Rydberg blockade on a 25-site patch of the kagome lattice, at detuning Δ = 0

25 atoms sit on a triangular grid of spacing 1 (dots are empty):
   .   .   1   2   .   .
 3   .   4   .   5   .
   6   7   8   9  10  11
 .  12   .  13   .  14
  15  16  17  18  19  20
21   .  22   .  23   .
   .   .  24  25   .   .
A radius of 1.9 blockades 70 pairs. No such pair may be doubly excited. In units of half the Rabi frequency, H = −Σ σˣᵢ − Δk on the allowed configurations, where k counts excited atoms and Δ = 0. Bound the lowest energy E₀.

Bounds, including those on Hψ/ψ, ⟨k⟩ and the cliques' levels, are rounded outwards (lower ones down, upper ones up). Widths come from the printed bounds.

Keeping the blockade only inside the cliques {1,4,8}, {2,5,9}, {3,6,7}, {10,11,14}, {12,15,16}, {13,17,18}, {19,20,23}, {21}, {22,24,25} enlarges the space, which can only lower the energy. Each clique is then a superatom whose drive grows as √size, with lowest level −√3 > −1.733 and −√1 = −1, so E₀ ≥ −8×1.733 − 1 = −14.864.

Off-diagonal elements are ≤ 0, so E₀ ≥ min Hψ/ψ for any ψ > 0 (Barta). The N(k) configurations with k excitations leave at most F(k) atoms free to be excited. Take ψ = 0.6ᵏ. Then Hψ/ψ (last column) is lowest for an excited set that leaves the most free:
k | N | such a set | its free atoms | F | −k/0.6 − 0.6F ≥
0 | 1 | {} | {1…25} | 25 | −15
1 | 25 | {3} | {1,2,4,5,8…25} | 22 | −14.87
2 | 230 | {3,21} | {1,2,4,5,8…14,17,18,19,20,22,23,24,25} | 19 | −14.74
3 | 1000 | {3,12,21} | {1,2,4,5,9,10,11,13,14,18,19,20,22,23,24,25} | 16 | −14.6
4 | 2204 | {1,3,12,21} | {9,10,11,13,14,18,19,20,22,23,24,25} | 12 | −13.87
5 | 2482 | {3,4,5,12,21} | {13,14,18,19,20,22,23,24,25} | 9 | −13.74
6 | 1384 | {3,4,5,12,13,21} | {14,20,22,23,24,25} | 6 | −13.6
7 | 360 | {3,4,5,12,13,14,21} | {22,23,24,25} | 4 | −14.07
8 | 37 | {3,4,5,12,13,14,21,22} | {23} | 1 | −13.94
9 | 1 | {3,4,5,12,13,14,21,22,23} | {} | 0 | −15
So this ψ gives E₀ ≥ −15.00. From above, ψ = 0.5ᵏ weights the rows by N×0.25ᵏ, mostly k = 0 (2.1%), k = 1 (12.8%), k = 2 (29.6%), k = 3 (32.1%), k = 4 (17.7%) and k = 5 (5.0%). The unrounded weights give ⟨k⟩ ≥ 2.685, so E₀ ≤ −(2/0.5)⟨k⟩ ≤ −10.74.

Now let ψ be any function of k. Barta gives E₀ ≥ −14.09 if every ratio r(k) = ψ(k+1)/ψ(k) has F(k)r(k) ≤ 14.09 − k/r(k−1). Rounding each down:
  r(0) = 14.09/25 → 0.5636
  r(1) = (14.09 − 1/0.5636)/22 → 0.5598
  r(2) = (14.09 − 2/0.5598)/19 → 0.5535
  r(3) = (14.09 − 3/0.5535)/16 → 0.5418
  r(4) = (14.09 − 4/0.5418)/12 → 0.5589
  r(5) = (14.09 − 5/0.5589)/9 → 0.5715
  r(6) = (14.09 − 6/0.5715)/6 → 0.5985
  r(7) = (14.09 − 7/0.5985)/4 → 0.5985
  r(8) = (14.09 − 8/0.5985)/1 → 0.7232
and finally 14.09 − 9/0.7232 ≈ 1.6 ≥ 0. This is a tridiagonal eigenproblem with squared off-diagonals (k+1)F(k) = 25, 44, 57, 64, 60, 54, 42, 32, 9. Rayleigh's upper bound replaces F(k) by its mean (k+1)N(k+1)/N(k), giving 25, 2²×230/25 ≈ 36.8, 3²×1000/230 ≈ 39.1, 4²×2204/1000 ≈ 35.3, 5²×2482/2204 ≈ 28.2, 6²×1384/2482 ≈ 20.1, 7²×360/1384 ≈ 12.7, 8²×37/360 ≈ 6.58, 9²×1/37 ≈ 2.19.

Or each excited atom brings its own factor:
atoms | neighbours | factor | true occupation ≈
3, 21 | 3: {6,7} | 0.62 | 0.34
1, 24 | 1: {2,4,5,8} | 0.55 | 0.15
2, 25 | 2: {1,4,5,9} | 0.55 | 0.14
11, 20 | 11: {5,10,14,20} | 0.55 | 0.15
6, 15 | 6: {3,4,7,12,15} | 0.55 | 0.07
4, 22 | 4: {1,2,6,7,8,9} | 0.62 | 0.11
5, 23 | 5: {1,2,8,9,10,11} | 0.62 | 0.08
10, 19 | 10: {5,9,11,13,14,19} | 0.55 | 0.10
12 | 12: {6,7,8,15,16,17} | 0.62 | 0.18
14 | 14: {9,10,11,18,19,20} | 0.62 | 0.08
7, 16 | 7: {3,4,6,8,12,13,16} | 0.55 | 0.04
8, 17 | 8: {1,4,5,7,9,12,13,17} | 0.55 | 0.06
9, 18 | 9: {2,4,5,8,10,13,14,18} | 0.55 | 0.07
13 | 13: {7,8,9,10,16,17,18,19} | 0.62 | 0.11
Of the 7724 configurations, none is worse than the first of these three:
  {2,6,8,10,16,18,20,24} excited, none free: −8/0.55 ≥ −14.546
  {3,4,5,12,13,14,21,22,23} excited, none free: −9/0.62 ≥ −14.517
  none excited, all free: −16×0.55 − 9×0.62 ≥ −14.380
So E₀ ≥ −14.546, against −15.00 with one factor.

Barta's and Rayleigh's bounds, each optimized separately, with parameters counted after symmetry and widths relative to the 11.0895 that driving provably gains:
  ψ(k), from the two tridiagonal eigenvalues (9 parameters): [−14.0890, −10.7759], 30%
  a factor per excited atom (14 parameters, 0.1 s): [−14.4569, −10.9992], 31%
  × a function of k (22 parameters, 0.3 s): [−13.2049, −11.0139], 20%
  × a factor per free atom (35 parameters, 0.7 s): [−11.5100, −11.0813], 3.9%
  × pair factors at distance 2 in the blockade graph (94 parameters, 9 s): [−11.2370, −11.0872], 1.4%
  eigenvector (all 7724 configurations): [−11.0896, −11.0895]

Elsewhere ψ(k) gives [−5.38, −4.80] at Δ = −4, [−24.53, −19.65] at Δ = 2 and [−180.46, −180.10] at Δ = 20. For large Δ the ends approach −9Δ − 9/Δ and −9Δ − 2.19/Δ.